Glauber dynamics of a lattice gas on the stack of kagome layers

Every site of the stack of kagome layers (each site has 4 in-plane bonds and 2 interlayer bonds) has a particle (●) or none (○). A configuration's weight has a factor 1/2 per in-plane bond with both ends occupied, 0 per interlayer bond with both ends occupied and 1/4 per particle. At rate 1 each site is redrawn given the rest. Bound the generator's least nonzero decay rate Δ, for all large periodic systems whose sides are multiples of 6 cells.

All bounds and ranges are rounded outwards (lower limits down, upper ones up). The percentage width comes from the printed bounds.

Dobrushin's bound. A one-site difference between two coupled copies heals at rate 1. It spreads to a neighbour no faster than its influence, the total variation by which it changes that neighbour's law. So Δ ≥ 1 − Σ influence. Throughout, outside neighbours are treated as independent, even if shared or adjacent, which only adds cases. A site's law, as one neighbour (the partner) changes, with one row for each value of its odds:
other neighbours | odds ●:○ without the partner | P(●) if the partner is ●, ○ | influence
in-plane bond:
in-plane ●●●, interlayer ●● | 0:1 | 0, 0 | 0
in-plane ●●●, interlayer ○○ | 1:32 | 1/65, 1/33 | 32/2145
in-plane ●●○, interlayer ○○ | 1:16 | 1/33, 1/17 | 16/561
in-plane ●○○, interlayer ○○ | 1:8 | 1/17, 1/9 | 8/153
in-plane ○○○, interlayer ○○ | 1:4 | 1/9, 1/5 | 4/45
interlayer bond:
in-plane ●●●●, interlayer ● | 0:1 | 0, 0 | 0
in-plane ●●●●, interlayer ○ | 1:64 | 0, 1/65 | 1/65
in-plane ●●●○, interlayer ○ | 1:32 | 0, 1/33 | 1/33
in-plane ●●○○, interlayer ○ | 1:16 | 0, 1/17 | 1/17
in-plane ●○○○, interlayer ○ | 1:8 | 0, 1/9 | 1/9
in-plane ○○○○, interlayer ○ | 1:4 | 0, 1/5 | 1/5
Here 1 − (4·4/45 + 2·1/5) gives Δ ≥ 11/45.

Pairs. Minus the generator is a sum H of projectors hₓ = 1 − (conditional average over site x), which commute unless adjacent, so H² ≥ H + Σ{h,h′} over bonds. Also {h,h′} ≥ −c(h + h′), with c the two sites' maximal correlation given the rest. The largest distinct values:
bond | their odds without each other | joint weights | c²
in-plane | 1:4, 1:4 | [[1,8], [8,32]] | 32²/(9·40·9·40) = 16/2025
interlayer | 1:4, 1:4 | [[0,1], [1,4]] | 1²/(1·5·1·5) = 1/25
So the largest c on each bond equals the largest influence, and this gains nothing on Dobrushin.

The coefficient of h may depend on the other sites, which h leaves alone. An exact check shows {h,h′} + ah + a′h′ ≥ 0 with these a, listed by the site's odds without its partner, for partner ●, ○ (a dash where h vanishes):
interlayer bond: 1:64 → –, 0.02; 1:32 → –, 0.04; 1:16 → –, 0.06; 1:8 → –, 0.12; 1:4 → –, 0.21
in-plane bond: 1:32 → 0.16, 0.02; 1:16 → 0.19, 0.03; 1:8 → 0.24, 0.05; 1:4 → 0.3, 0.06
Over its bonds, a site's a add up to 2·0.02 + 4·0.16 = 0.68 amid in-plane ●●●●, interlayer ○○; 2·0.04 + 0.02 + 3·0.19 = 0.67 amid in-plane ●●●○, interlayer ○○; 2·0.06 + 2·0.03 + 2·0.24 = 0.66 amid in-plane ●●○○, interlayer ○○; 2·0.12 + 3·0.05 + 0.3 = 0.69 amid in-plane ●○○○, interlayer ○○; 2·0.21 + 4·0.06 = 0.66 amid in-plane ○○○○, interlayer ○○. The largest possible sum is 0.69, so Δ ≥ 0.31.

Clusters. A semidefinite program shares the products in H² among the bonds and the connected sets of k sites, so that each set's Σb{h,h′} + Σah is ≥ 0 for every boundary. Then Δ ≥ 1 − Σa, summed over the sets that contain a site.
k | shapes | boundary cases | Δ ≥ (each a constant) | Δ ≥ (each a depends on the neighbours) | unknowns in the latter | seconds
2 | 2 | 34 | 0.244 | 0.360 | 13 | 0.03
3 | 4 | 366 | 0.460 | 0.503 | 78 | 0.5
Without the positive products of non-neighbours, k = 3 gives 0.470.

Upper bound. Δ ≤ ⟨H²⟩/⟨H⟩ for any test function. Take Σεₓuₓ, with u = 1, 0 on ●, ○ and ε having phases in multiples of π/3 whose differences have mean cosine −1/2 on in-plane bonds and −1 on interlayer bonds (averaging over the pattern's symmetric images gives every such bond that mean). With dₓ = hₓuₓ, the ratio is 1 + 2Σ_bonds Re(ε*ε′)⟨dd′⟩/Σ_sites |ε|²⟨d²⟩. Each average lies between its extremes over all boundary conditions of a surrounding patch:
patch | ⟨d²⟩ | ⟨dd′⟩ in-plane | ⟨dd′⟩ interlayer | Δ ≤
12 sites (0.04 s) | 0.081 to 0.156 | 0.0041 to 0.0133 | 0.0107 to 0.0267 | 0.811
14 sites (0.06 s) | 0.081 to 0.154 | 0.0041 to 0.013 | 0.0107 to 0.0258 | 0.808
20 sites (1 s) | 0.081 to 0.142 | 0.0041 to 0.0125 | 0.0107 to 0.0233 | 0.792
Per cell, the last is 1 + (−6·0.0041 − 6·0.0107)/(3·0.142). So 0.503 ≤ Δ ≤ 0.792, a width of 36% of the upper bound.